A dilute three-dimensional Bose gas with a hard core and four repulsive steps

Spinless bosons fill space, with ħ = mass = 1 and a pair potential v(r) that is infinite for r < 0.1, 100 up to r = 0.6, 25 up to r = 0.8, 16 up to r = 0.9, 2.25 up to r = 1 and 0 beyond. We bound the ground-state energy per particle, e, in the thermodynamic limit, at the densities n = 0.0001, n = 0.000002, n = 2×10⁻¹⁰ and n = 2×10⁻²⁰.

Bounds on e are rounded outwards (lower ones down, upper ones up), and the gaps between them come from the printed numbers. Each k² is rounded down.

Solve ∇²f = vf outwards, with sinh(κr)/r and cosh(κr)/r, κ = √v: κ = 10 gives f′/f = 8.334 at r = 0.6, κ = 5 gives f′/f = 4.222 at r = 0.8, κ = 4 gives f′/f = 3.490 at r = 0.9 and κ = 1.5 gives f′/f = 2.3117 at r = 1. Matching 1 − a/r gives the scattering length a = 2.3117/3.3117 = 0.6980. Energies marked * are in units of the dilute limit, 2πna.

Dyson's lemma. If −∇²f + vf = k²f has f > 0 and f′ ≥ 0 up to R, then integrating along rays in the other particles' Voronoi cells gives H ≥ k²X/2, where X counts the particles with a neighbour within R. The others form a packing, so their share is at most √2/(nR³) (Hales), and e ≥ k²(1 − share)/2.

From above, take such an f with f′(b) just above 0, scaled to 1 from b on. Its product over pairs has e = (n/2)∫g(v − ½∇²ln f) (Jackson–Feenberg). The bracket is nonnegative, and as f ≤ 1 the pair distribution obeys g ≤ f²/(1 − h)², with h = n∫(1 − f²). So e ≤ e₂/(1 − h)², where e₂ = (n/2)∫(f′² + vf²).

Quantity | n = 0.0001 | n = 0.000002 | n = 2×10⁻¹⁰ | n = 2×10⁻²⁰
na³ | 0.0000340 | 6.80×10⁻⁷ | 6.80×10⁻¹¹ | 6.80×10⁻²¹
R | 30 | 120 | 2600 | 5.5×10⁶
k² | 0.0000809 | 0.00000122 | 1.19×10⁻¹⁰ | 1.25×10⁻²⁰
packed share | 0.524 | 0.4092 | 0.402 | 0.425
e* ≥ | 0.0439 | 0.0410 | 0.0405 | 0.0409
b | 10 | 40 | 800 | 2×10⁶
h | 0.01822 | 0.00567 | 0.000225 | 1.41×10⁻⁷
e₂* | 1.09014 | 1.0213 | 1.0010 | 1.0000
e* ≤ | 1.1310 | 1.0330 | 1.0015 | 1.0001

Cells (Lieb–Yngvason). In Neumann cells of side ℓ, keep a share η of the kinetic energy, with gap Δ = ηπ²/(2ℓ²), and turn the rest into UX, with U = (1 − η)k²/2. In the constant state |0⟩ of p particles, let q be the chance that a pair is within R, and q₀ ≤ 1 its value without walls. Then ⟨X⟩ ≥ x = p(q/q₀)(1 − (1 − q₀)^(p−1)), and counting pairs gives ⟨X²⟩/⟨X⟩ ≤ w = min(p, p(p − 1)q[2 + (p − 2)(4q₀ + (p − 3)q)]/x). Since X ≥ X|0⟩⟨0|X/⟨X⟩, the cell's energy Eₚ is at least the smaller root of E² − (Δ + Uw)E + ΔUx, and E₁ = 0. If Eₚ ≥ μp − c up to a p at which Eₚ ≥ μp, superadditivity extends that to all p, and e ≥ μ − c/(nℓ³). The tables show a few p, and their x, w and Eₚ* use unrounded inputs.

n = 0.0001: ℓ = 28, R = 12, k² = 0.00135 and η = 0.37 give Δ* = 5.31, U* = 0.970 and q = 0.1929. Take μ* = 0.2736.
p | 2 | 4 | 6
x | 0.3857 | 1.635 | 3.035
w | 2.000 | 4.000 | 6.000
Eₚ* | 0.2852 | 1.032 | 1.648
Eₚ* − μ*p | −0.262 | −0.0624 | 0.0064
The worst of all p ≤ 6 is p = 1, so e* ≥ 0.2736 − 0.2736/2.1952, which certifies 0.148.

n = 0.000002: ℓ = 110, R = 36, k² = 0.0000464 and η = 0.3 give Δ* = 13.9, U* = 1.85 and q = 0.09857. Take μ* = 0.4754.
p | 2 | 6 | 10
x | 0.1971 | 2.207 | 5.105
w | 2.000 | 6.000 | 10.00
Eₚ* | 0.2933 | 2.530 | 4.759
Eₚ* − μ*p | −0.6575 | −0.3224 | 0.005
The worst of all p ≤ 10 is p = 2, so e* ≥ 0.4754 − 0.6575/2.662, which certifies 0.228.

n = 2×10⁻¹⁰: ℓ = 3700, R = 540, k² = 1.33×10⁻⁸ and η = 0.19 give Δ* = 78.1, U* = 6.14 and q = 0.01099. Take μ* = 0.9439.
p | 2 | 5 | 10 | 19 | 28
x | 0.02198 | 0.2155 | 0.9389 | 3.369 | 7.042
w | 2.000 | 2.266 | 3.193 | 6.551 | 12.38
Eₚ* | 0.1168 | 1.137 | 4.849 | 15.75 | 26.45
Eₚ* − μ*p | −1.771 | −3.5825 | −4.59 | −2.1841 | 0.0208
The worst of all p ≤ 28 is p = 10, so e* ≥ 0.9439 − 4.59/10.1306, which certifies 0.490.

n = 2×10⁻²⁰: ℓ = 2×10⁷, R = 640000, k² = 7.98×10⁻¹⁸ and η = 0.026 give Δ* = 3660, U* = 44.3 and q = 0.0001324. Take μ* = 1.801.
p | 2 | 80 | 161 | 406 | 651
x | 0.0002647 | 0.8321 | 3.373 | 21.17 | 53.59
w | 2.000 | 2.853 | 5.472 | 24.44 | 60.65
Eₚ* | 0.01145 | 35.98 | 145.6 | 891.4 | 1998
Eₚ* − μ*p | −3.59055 | −108.1 | −144.361 | 160.194 | 825.549
The worst of all p ≤ 651 is p = 161, so e* ≥ 1.801 − 144.361/160, which certifies 0.898.

Result | n = 0.0001 | n = 0.000002 | n = 2×10⁻¹⁰ | n = 2×10⁻²⁰
e* ≥, cells reoptimized for Temple's Ux(Δ − Uw)/(Δ − Ux) | 0.124 | 0.195 | 0.472 | 0.897
best gap/upper bound | 87% | 78% | 51% | 10%